Masses 1, 4, 4 and 5 with charges 1, 3, 3 and 2 in a 3D trap, at coupling 0.2

In the 3D continuum (ħ = 1), with no exchange symmetry imposed,
H = p₁²/2 + p₂²/8 + p₃²/8 + p₄²/10 + r₁²/2 + 3r₂²/2 + 3r₃²/2 + r₄² + 0.6/r₁₂ + 0.6/r₁₃ + 0.4/r₁₄ + 1.8/r₂₃ + 1.2/r₂₄ + 1.2/r₃₄.
Bound the lowest energy E.

Final and intermediate bounds are rounded outwards (lower ones down, upper ones up), with their coefficients rounded in the safe direction. Gaps come from the printed bounds.

1. No repulsion. Dropping the positive repulsion leaves independent oscillators, so E ≥ (3/2)(1 + √3/2 + √3/2 + √10/5) ≥ 5.046.

2. Tangents. By convexity in r², g/r ≥ 3g/(2d) − gr²/(2d³):
d = 1.6: 0.6/r₁₂ ≥ 0.5625 − 0.147r₁₂²/2
d = 1.6: 0.6/r₁₃ ≥ 0.5625 − 0.147r₁₃²/2
d = 2: 0.4/r₁₄ ≥ 0.3 − 0.05r₁₄²/2
d = 1.3: 1.8/r₂₃ ≥ 2.0769 − 0.820r₂₃²/2
d = 1.3: 1.2/r₂₄ ≥ 1.3846 − 0.547r₂₄²/2
d = 1.3: 1.2/r₃₄ ≥ 1.3846 − 0.547r₃₄²/2
The potential is then at least 6.2711 + Σ Kᵢⱼrᵢ·rⱼ/2, with K = [0.656, 0.147, 0.147, 0.05; 0.147, 1.486, 0.82, 0.547; 0.147, 0.82, 1.486, 0.547; 0.05, 0.547, 0.547, 0.856].

3. A sum of squares. For symmetric B and the mass matrix M, Σ ‖(∇ⱼ + (Br)ⱼ)ψ‖²/(2mⱼ) ≥ 0 says that the kinetic energy plus r·BM⁻¹Br/2 is at least (3/2)Σ Bᵢᵢ/mᵢ. B = [0.79, 0.09, 0.09, 0.02; 0.09, 2.28, 0.67, 0.49; 0.09, 0.67, 2.28, 0.49; 0.02, 0.49, 0.49, 1.89] leaves
K − BM⁻¹B = [0.02777, 0.007565, 0.007565, 0.00459; 0.007565, 0.018055, 0.00008, −0.001395; 0.007565, 0.00008, 0.018055, −0.001395; 0.00459, −0.001395, −0.001395, 0.02113],
which is diagonally dominant, hence nonnegative. Dropping it, E ≥ 6.2711 + (3/2)(0.79 + 2.28/4 + 2.28/4 + 1.89/5) ≥ 9.733.

4. A Gaussian trial state. In exp(−r·Cr/20), ⟨pᵢ²⟩ = 0.15Cᵢᵢ, and each Cartesian component has the covariance 5C⁻¹. A component of rᵢⱼ has the variance σ² = 5(C⁻¹ᵢᵢ + C⁻¹ⱼⱼ − 2C⁻¹ᵢⱼ), and ⟨1/rᵢⱼ⟩ = √(2/π)/σ. Take C = [7, 1, 1, 1; 1, 22, 7, 5; 1, 7, 22, 5; 1, 5, 5, 18], whose leading minors are 7, 153, 3015, 48885, with C⁻¹ = [7080, −195, −195, −285; −195, 2567, −692, −510; −195, −692, 2567, −510; −285, −510, −510, 3015]/48885.
Kinetic energy: 0.075(7 + 22/4 + 22/4 + 18/5) = 1.62
Trap: (15/2)(7080 + 3·2567 + 3·2567 + 2·3015)/48885 ≤ 4.3744
Repulsion: √(19554/π)·(0.6/√10037 + 0.6/√10037 + 0.4/√10665 + 1.8/√6518 + 1.2/√6602 + 1.2/√6602) ≤ 5.3399
So E ≤ 1.62 + 4.3744 + 5.3399 ≤ 11.335.

Result: 9.733 ≤ E ≤ 11.335. The gap is 25.5% of the trial energy's rise above step 1, 6.289.

Second case. With no exchange symmetry imposed,
H = p₁²/2 + p₂²/8 + p₃²/8 + p₄²/10 + r₁²/2 + 3r₂²/2 + 3r₃²/2 + r₄² + 1.5/r₁₂ + 1.5/r₁₃ + 1/r₁₄ + 4.5/r₂₃ + 3/r₂₄ + 3/r₃₄.

1. No repulsion. Dropping the positive repulsion leaves independent oscillators, so E ≥ (3/2)(1 + √3/2 + √3/2 + √10/5) ≥ 5.04.

2. Tangents. By convexity in r², g/r ≥ 3g/(2d) − gr²/(2d³):
d = 2: 1.5/r₁₂ ≥ 1.125 − 0.188r₁₂²/2
d = 2: 1.5/r₁₃ ≥ 1.125 − 0.188r₁₃²/2
d = 2: 1/r₁₄ ≥ 0.75 − 0.125r₁₄²/2
d = 1.7: 4.5/r₂₃ ≥ 3.970 − 0.916r₂₃²/2
d = 1.7: 3/r₂₄ ≥ 2.647 − 0.611r₂₄²/2
d = 1.7: 3/r₃₄ ≥ 2.647 − 0.611r₃₄²/2
The potential is then at least 12.264 + Σ Kᵢⱼrᵢ·rⱼ/2, with K = [0.499, 0.188, 0.188, 0.125; 0.188, 1.285, 0.916, 0.611; 0.188, 0.916, 1.285, 0.611; 0.125, 0.611, 0.611, 0.653].

3. A sum of squares. B = [0.69, 0.13, 0.13, 0.09; 0.13, 2.02, 0.82, 0.59; 0.13, 0.82, 2.02, 0.59; 0.09, 0.59, 0.59, 1.52] leaves
K − BM⁻¹B = [0.01283, −0.00462, −0.00462, −0.00281; −0.00462, 0.01028, 0.00128, 0.00104; −0.00462, 0.00128, 0.01028, 0.00104; −0.00281, 0.00104, 0.00104, 0.00877],
which is diagonally dominant, hence nonnegative. Dropping it, E ≥ 12.264 + (3/2)(0.69 + 2.02/4 + 2.02/4 + 1.52/5) = 15.27.

4. A Gaussian trial state. Take C = [6, 2, 2, 1; 2, 18, 9, 7; 2, 9, 18, 7; 1, 7, 7, 13], whose leading minors are 6, 104, 1386, 12987, with C⁻¹ = [2277, −171, −171, 9; −171, 1068, −375, −360; −171, −375, 1068, −360; 9, −360, −360, 1386]/12987.
Kinetic energy: 0.075(6 + 18/4 + 18/4 + 13/5) = 1.32
Trap: (15/2)(2277 + 3·1068 + 3·1068 + 2·1386)/12987 ≤ 6.617
Repulsion: √(5194.8/π)·(1.5/√3687 + 1.5/√3687 + 1/√3645 + 4.5/√2886 + 3/√3174 + 3/√3174) ≤ 10.420
So E ≤ 1.32 + 6.617 + 10.420 ≤ 18.36.

Result: 15.27 ≤ E ≤ 18.36. The gap is 23.2% of the trial energy's rise above step 1, 13.32.

Third case. With no exchange symmetry imposed,
H = p₁²/2 + p₂²/8 + p₃²/8 + p₄²/10 + r₁²/2 + 3r₂²/2 + 3r₃²/2 + r₄² + 3/r₁₂ + 3/r₁₃ + 2/r₁₄ + 9/r₂₃ + 6/r₂₄ + 6/r₃₄.

1. No repulsion. As in the last case.

2. Tangents. By convexity in r², g/r ≥ 3g/(2d) − gr²/(2d³):
d = 2.2: 3/r₁₂ ≥ 2.045 − 0.282r₁₂²/2
d = 2.2: 3/r₁₃ ≥ 2.045 − 0.282r₁₃²/2
d = 2.3: 2/r₁₄ ≥ 1.304 − 0.165r₁₄²/2
d = 2.1: 9/r₂₃ ≥ 6.428 − 0.972r₂₃²/2
d = 2.1: 6/r₂₄ ≥ 4.285 − 0.648r₂₄²/2
d = 2.1: 6/r₃₄ ≥ 4.285 − 0.648r₃₄²/2
The potential is then at least 20.392 + Σ Kᵢⱼrᵢ·rⱼ/2, with K = [0.271, 0.282, 0.282, 0.165; 0.282, 1.098, 0.972, 0.648; 0.282, 0.972, 1.098, 0.648; 0.165, 0.648, 0.648, 0.539].

3. A sum of squares. B = [0.48, 0.23, 0.23, 0.12; 0.23, 1.67, 0.98, 0.69; 0.23, 0.98, 1.67, 0.69; 0.12, 0.69, 0.69, 1.19] leaves
K − BM⁻¹B = [0.01127, 0.002665, 0.002665, −0.00051; 0.002665, 0.012555, 0.00558, −0.000945; 0.002665, 0.00558, 0.012555, −0.000945; −0.00051, −0.000945, −0.000945, 0.00333],
which is diagonally dominant, hence nonnegative. Dropping it, E ≥ 20.392 + (3/2)(0.48 + 1.67/4 + 1.67/4 + 1.19/5) ≥ 22.72.

4. A Gaussian trial state. Take C = [5, 2, 2, 1; 2, 16, 10, 7; 2, 10, 16, 7; 1, 7, 7, 10], whose leading minors are 5, 76, 732, 4560, with C⁻¹ = [972, −78, −78, 12; −78, 527, −233, −198; −78, −233, 527, −198; 12, −198, −198, 732]/4560.
Kinetic energy: 0.075(5 + 16/4 + 16/4 + 10/5) = 1.125
Trap: (15/2)(972 + 3·527 + 3·527 + 2·732)/4560 ≤ 9.208
Repulsion: √(1824/π)·(3/√1655 + 3/√1655 + 2/√1680 + 9/√1520 + 6/√1655 + 6/√1655) ≤ 17.400
So E ≤ 1.125 + 9.208 + 17.400 ≤ 27.74.

Result: 22.72 ≤ E ≤ 27.74. The gap is 22.1% of the trial energy's rise above step 1, 22.7.